First stop band for sound in a laminate of four layers

Longitudinal waves cross an infinite laminate of period 1, obeying −(p u′)′ = λ w u with λ = (2πν)². Its layers have thicknesses d = 0.2, 0.3, 0.2 and 0.3, moduli p = 10, 5, 1 and 1, and densities w = 12, 1.5, 2 and 12. Bound the frequencies ν₁ and ν₂ at the edges of the first gap.

Bounds are rounded outwards (lower ones down, upper ones up). Percentages come from the printed numbers, and those after “at least” are rounded down.

The edges are the two lowest antiperiodic eigenvalues λⱼ = 1/xⱼ, and by Hadamard's theorem the period's transfer matrix has (2 + tr T)/4 = Π(1 − λxⱼ). A layer with r = d/p, m = wd and φ² = λrm multiplies (u, pu′) by [[cos φ, r sin φ/φ], [−λm sin φ/φ, cos φ]]. The running product T is a power series with exact rational coefficients, shown here cut short and rounded:

through layer | r | m | T₁₁ | T₁₂ | T₂₁ | T₂₂
1 | 0.02 | 2.4 | 1 − 0.024λ + 0.000096λ² | 0.02 − 0.00016λ | −2.4λ + 0.0192λ² | 1 − 0.024λ + 0.000096λ²
2 | 0.06 | 0.45 | 1 − 0.1815λ + 0.0022504λ² | 0.08 − 0.00214λ | −2.85λ + 0.064425λ² | 1 − 0.0465λ + 0.00056288λ²
3 | 0.2 | 0.4 | 1 − 0.7915λ + 0.030262λ² | 0.28 − 0.017307λ | −3.25λ + 0.25636λ² | 1 − 0.1185λ + 0.0039722λ²
4 | 0.3 | 3.6 | 1 − 2.3065λ + 0.75868λ² | 0.58 − 0.25806λ | −6.85λ + 5.5088λ² | 1 − 1.6665λ + 0.36031λ²

The full, unrounded product has
(2 + tr T)/4 ≈ 1 − 0.99325 λ + 0.279746 λ² − 0.0285227 λ³ + 0.00150705 λ⁴ − 4.89667×10⁻⁵ λ⁵ + …

The xⱼ are the Green's operator's eigenvalues, all positive, and Newton's identities give its traces sₙ = Σ xⱼⁿ:
s₁ = Σr Σm/4 = 0.58×6.85/4 = 0.99325
s₂ ≈ 0.99325 s₁ − 0.279746 × 2 ≈ 0.427054
s₃ ≈ 0.99325 s₂ − 0.279746 s₁ + 0.0285227 × 3 ≈ 0.231882
s₄ ≈ 0.99325 s₃ − 0.279746 s₂ + 0.0285227 s₁ − 0.00150705 × 4 ≈ 0.133152
s₅ ≈ 0.99325 s₄ − 0.279746 s₃ + 0.0285227 s₂ − 0.00150705 s₁ + 4.89667×10⁻⁵ × 5 ≈ 0.0783139

Since x₁ ≤ s₁, ν₁ ≥ 0.159 (Lyapunov, Krein). The ratio sₙ/sₙ₋₁ bounds x₁ from below, being a weighted mean of the xⱼ. Likewise the roots of (s₃ − xs₂)(s₅ − xs₄) = (s₄ − xs₃)² are Ritz values, and bound x₁ and x₂ from below. From these s₂ to s₅, x² − 0.83027x + 0.13903 ≈ 0, so x₁ ≥ 0.59763 and x₂ ≥ 0.232. Each leaves less of s₅ for the other: x₁⁵ + x₂⁵ ≤ s₅, with x₂ ≤ x₁, gives x₁ ≤ 0.59982 and x₂ ≤ 0.291. The exact traces confirm all four. Without rounding, in terms of ν = 1/(2π√x), and ending at other traces, against a true gap of about 0.109239 (uncertified, from the roots of 2 + tr T):

last trace | ν₁ | ν₂ | share of the gap proved
1 | ≥ 0.159 | ≥ 0.225 | none
2 | [0.196, 0.243] | ≥ 0.234 | none
3 | [0.203, 0.216] | ≥ 0.246 | 27.5%
4 | [0.2048, 0.2086] | [0.262, 0.479] | 48.9%
5 | [0.20550, 0.20588] | [0.295, 0.330] | 81.6%
6 | [0.205603, 0.205627] | [0.3110, 0.3169] | 96.5%
7 | [0.2056100, 0.2056116] | [0.31424, 0.31514] | 99.4%
8 | [0.2056105, 0.2056107] | [0.31475, 0.31490] | 99.9%
9 | [0.2056105, 0.2056106] | [0.314834, 0.314857] | 99.99%

Nine traces take 9 ms and forbid 0.2056106 < ν < 0.314834, a band 42% as wide as its central frequency. By their upper bounds, the two edges supply at least 60% and 25% of s₁, and 92% and 7.1% of s₃. The travel time is Σ√(rm) ≈ 0.219 + 0.164 + 0.283 + 1.04, so Bragg's condition gives ν ≈ 0.293, inside the gap.